A dodecomino in the magnetic field B = 2

· · ■ ■ · ·
■ ■ ■ ■ ■ ■
■ ■ ■ ■ · ·

These unit squares have the origin at the picture's lower left corner. Bound the lowest eigenvalue λ₁ of the continuum (−i∇ − A)², with curl A = B and hard walls.

Bounds, including that on |A|, are rounded outwards (lower ones down, upper ones up). Percentages come from the printed bounds.

The flux is 2×12/2π = 3.82 quanta. Take A = B(−0.7y + 1, 0.3x − 0.7).

hull corner | A/B | squared
(0, 2) | (−0.4, −0.7) | 0.65
(0, 0) | (1, −0.7) | 1.49
(4, 0) | (1, 0.5) | 1.25
(6, 1) | (0.3, 1.1) | 1.3
(6, 2) | (−0.4, 1.1) | 1.37
(4, 3) | (−1.1, 0.5) | 1.46
(2, 3) | (−1.1, −0.1) | 1.22

So |A| ≤ 1.23B, and by the triangle inequality no √λₙ moves faster than 1.23 per unit of B. If the bound so carried for level n exceeds Ritz value n − 1, Lehmann–Goerisch restores tight lower bounds below n. Each step thus spends at least one level. At B = 0, where Lehmann–Goerisch starts the chain from Liu's bound on a higher level, 2.4388 ≤ λ₁ ≤ 2.4391. Each row carries one bound to the next field, checks it against the Ritz value below it, and encloses λ₁ there.

at the old B | new B | carried bound | Ritz | λ₁
λ₂₈ ≥ 38.82 | 0.04 | (√38.82 − 0.0492)² ≥ 38.20 | λ₂₇ ≤ 37.19 | 2.439 to 2.440
λ₂₇ ≥ 36.88 | 0.06 | (√36.88 − 0.0246)² ≥ 36.58 | λ₂₆ ≤ 36.03 | 2.439 to 2.440
λ₂₅ ≥ 34.85 | 0.18 | (√34.85 − 0.1476)² ≥ 33.12 | λ₂₄ ≤ 32.52 | 2.442 to 2.444
λ₂₃ ≥ 31.77 | 0.24 | (√31.77 − 0.0738)² ≥ 30.94 | λ₂₂ ≤ 30.36 | 2.446 to 2.447
λ₂₂ ≥ 30.15 | 0.28 | (√30.15 − 0.0492)² ≥ 29.61 | λ₂₁ ≤ 29.08 | 2.448 to 2.450
λ₂₁ ≥ 28.91 | 0.38 | (√28.91 − 0.123)² ≥ 27.60 | λ₂₀ ≤ 27.39 | 2.457 to 2.458
λ₂₀ ≥ 27.16 | 0.4 | (√27.16 − 0.0246)² ≥ 26.90 | λ₁₉ ≤ 26.54 | 2.459 to 2.460
λ₁₉ ≥ 26.40 | 0.44 | (√26.40 − 0.0492)² ≥ 25.89 | λ₁₈ ≤ 25.55 | 2.463 to 2.465
λ₁₈ ≥ 25.39 | 0.5 | (√25.39 − 0.0738)² ≥ 24.65 | λ₁₇ ≤ 24.43 | 2.471 to 2.472
λ₁₇ ≥ 24.23 | 0.56 | (√24.23 − 0.0738)² ≥ 23.50 | λ₁₆ ≤ 23.33 | 2.479 to 2.480
λ₁₆ ≥ 23.10 | 0.66 | (√23.10 − 0.123)² ≥ 21.93 | λ₁₅ ≤ 21.73 | 2.494 to 2.496
λ₁₅ ≥ 21.57 | 0.74 | (√21.57 − 0.0984)² ≥ 20.66 | λ₁₄ ≤ 20.45 | 2.509 to 2.510
λ₁₄ ≥ 20.40 | 0.82 | (√20.40 − 0.0984)² ≥ 19.52 | λ₁₃ ≤ 19.36 | 2.525 to 2.526
λ₁₃ ≥ 19.28 | 0.96 | (√19.28 − 0.1722)² ≥ 17.79 | λ₁₂ ≤ 17.68 | 2.557 to 2.558
λ₁₂ ≥ 17.61 | 1.1 | (√17.61 − 0.1722)² ≥ 16.19 | λ₁₁ ≤ 15.96 | 2.593 to 2.594
λ₁₁ ≥ 15.92 | 1.14 | (√15.92 − 0.0492)² ≥ 15.52 | λ₁₀ ≤ 15.30 | 2.605 to 2.606
λ₁₀ ≥ 15.21 | 1.26 | (√15.21 − 0.1476)² ≥ 14.08 | λ₉ ≤ 13.87 | 2.641 to 2.642
λ₉ ≥ 13.84 | 1.4 | (√13.84 − 0.1722)² ≥ 12.58 | λ₈ ≤ 12.44 | 2.688 to 2.689
λ₈ ≥ 12.41 | 1.46 | (√12.41 − 0.0738)² ≥ 11.89 | λ₇ ≤ 11.80 | 2.709 to 2.710
λ₇ ≥ 11.75 | 1.56 | (√11.75 − 0.123)² ≥ 10.92 | λ₆ ≤ 10.85 | 2.747 to 2.748
λ₆ ≥ 10.78 | 1.72 | (√10.78 − 0.1968)² ≥ 9.526 | λ₅ ≤ 9.390 | 2.812 to 2.813
λ₅ ≥ 9.314 | 1.9 | (√9.314 − 0.2214)² ≥ 8.011 | λ₄ ≤ 7.943 | 2.892 to 2.893
λ₄ ≥ 7.910 | 2 | (√7.910 − 0.123)² ≥ 7.233 | λ₃ ≤ 5.800 | 2.93963 to 2.93999

After 23 steps with 1426 quintic functions (9.2 s), 2.93963 ≤ λ₁ ≤ 2.93999, a width of 0.072% of the magnetic shift, which is about 2.93999 − 2.4388 = 0.50119. Also 4.177 ≤ λ₂ ≤ 4.178 and 5.797 ≤ λ₃ ≤ 5.800. The Landau bound λ₁ ≥ B reaches 68% of λ₁, and the diamagnetic bound, which is the field-free 2.4388, reaches 83%. Uncertified, the field-free state has the position covariance C ≈ [0.485, 0.102; 0.102, 0.249], so its shift B² det C/tr C ≈ 0.601 in the best linear gauge is 1.20 times the true one.